A particle in a floor plan of nine rectangles

· A · ·
B C D ·
E F G H
· I · ·

The columns are 3, 2, 1 and 3 wide, and the rows, from the top, 1, 2, 2 and 1 high. Bound the lowest eigenvalue λ of the continuum −∇² in the lettered region, with ψ = 0 on its walls. How is the kinetic energy shared between the directions?

Bounds, including the ranges in percent, are rounded outwards (lower ones down, upper ones up). Gaps and those ranges come from the printed bounds.

Enlarging the region lowers λ, so the enclosing 9×6 box gives λ ≥ π²(1/81 + 1/36) ≥ 0.3960. Rounding it into a disc of the same area 34 also lowers it (Faber–Krahn), so λ ≥ 2.4048²π/34 ≥ 0.5343. Along a wall-to-wall chord of length ℓ, the kinetic energy is at least π²/ℓ² per unit probability. Summed over the axis-parallel chords through a point, 1/ℓ² is 1/81 + 1/36 = 13/324 in F; 1/36 + 1/36 = 1/18 in C; 1/81 + 1/16 = 97/1296 in E and G; 1/36 + 1/16 = 13/144 in B and D; 1/81 + 1/4 = 85/324 in H; 1/36 + 1/4 = 5/18 in A and I. So λ ≥ 13π²/324 ≥ 0.3960.

The inscribed 6×4 rectangle BCDEFG gives λ ≤ 13π²/144 ≤ 0.8911. A better trial state mixes the normalized ground states of three rectangles, each extended by zero: u₁ on BCDEFG (6×4, level 0.8911), u₂ on EFGH (9×2, level 2.590) and u₃ on ACFI (2×6, level 2.742). Where they overlap, (∫uᵢuⱼ, ∫∇uᵢ·∇uⱼ) is (0.486, 0.360) for u₁u₂; (0.580, 0.319) for u₁u₃; (0.362, 0.144) for u₂u₃. These are rounded to the safe side, and ψ = 20u₁ + u₂ + 2u₃ has ∫ψ² ≥ 472.288 and ∫|∇ψ|² ≤ 410.494, so λ ≤ 0.8692.

Hersch's method gives each shared edge its own number p, and adds p∫ψ² over that edge to the energy on one side and −p∫ψ² on the other, which changes nothing in total. Each rectangle then separates into intervals with these Robin coefficients at their ends (∞ at walls), and λ is at least the lowest rectangle's level. The table gives each interval's two coefficients and its ground state, with rounded constants and coordinates measured within the rectangle, and adds up the exact levels, each rounded down.

rectangle | x ends: ground state | y ends: ground state | level ≥
A | (∞, ∞): sin(πx/2) | (−1.52, ∞): sinh(1.32(1−y)) | 2.467 − 1.732 = 0.735
B | (∞, −0.21): sin(0.339x) | (0, ∞): cos(πy/4) | 0.114 + 0.616 = 0.730
C | (0.21, 0.82): cos(0.623x − 0.33) | (−0.02, 1.52): sin(0.585(2−y) + 0.37) | 0.388 + 0.341 = 0.729
D | (−0.82, ∞): sin(0.722(1−x)) | (−0.35, ∞): sin(0.460(2−y)) | 0.520 + 0.211 = 0.731
E | (∞, −0.21): sin(0.339x) | (∞, 0): sin(πy/4) | 0.114 + 0.616 = 0.730
F | (0.21, 0.67): cos(0.593x − 0.34) | (1.52, 0.02): sin(0.611y + 0.38) | 0.351 + 0.372 = 0.723
G | (−0.67, 1.32): sinh(0.439(1−x) + 0.35) | (∞, 0.35): sin(0.960y) | −0.194 + 0.921 = 0.727
H | (−1.32, ∞): sinh(1.32(3−x)) | (∞, ∞): sin(πy/2) | −1.740 + 2.467 = 0.727
I | (∞, ∞): sin(πx/2) | (∞, −1.52): sinh(1.32y) | 2.467 − 1.732 = 0.735

Hence λ ≥ 0.723, set by F. Subdividing tightens this. Each row below uses the optimal p on its grid for the lower bound, and Rayleigh–Ritz with piecewise biquadratic functions for the upper one. Graded parts grow as 1:3:5:… from both ends.

parts per side | numbers p | functions | lower | upper | gap/upper | time
1 | 10 | 21 | 0.729 | 0.789 | 7.6% | 7 ms
2 equal | 56 | 113 | 0.741 | 0.780 | 5.0% | 10 ms
4 equal | 256 | 513 | 0.756 | 0.776 | 2.6% | 40 ms
8 equal | 1088 | 2177 | 0.7654 | 0.7742 | 1.1% | 0.1 s
8 graded | 1088 | 2177 | 0.7694 | 0.7734 | 0.52% | 0.1 s
16 graded | 4480 | 8961 | 0.7720 | 0.7733 | 0.17% | 0.5 s

The certificate's 0.723 closes 79% of the gap between Faber–Krahn's 0.5343 and the upper bound 0.7733.

Let T be the ground state's kinetic energy along the x axis. Multiplying that term by t is the same as dividing lengths along the axis by √t, and the new level is at most 0.7733 + (t − 1)T.

t | lower | upper | hence
0.25 | 0.4995 | 0.5012 | T ≤ 0.366
0.64 | 0.6592 | 0.6611 | T ≤ 0.317
0.81 | 0.7141 | 0.7161 | T ≤ 0.312
1.21 | 0.8312 | 0.8333 | T ≥ 0.275
1.44 | 0.8942 | 0.8963 | T ≥ 0.274
4 | 1.5074 | 1.5106 | T ≥ 0.244

With 0.7720 ≤ λ ≤ 0.7733, T is 35% to 41% of λ along x (the best trial state has 37.9%).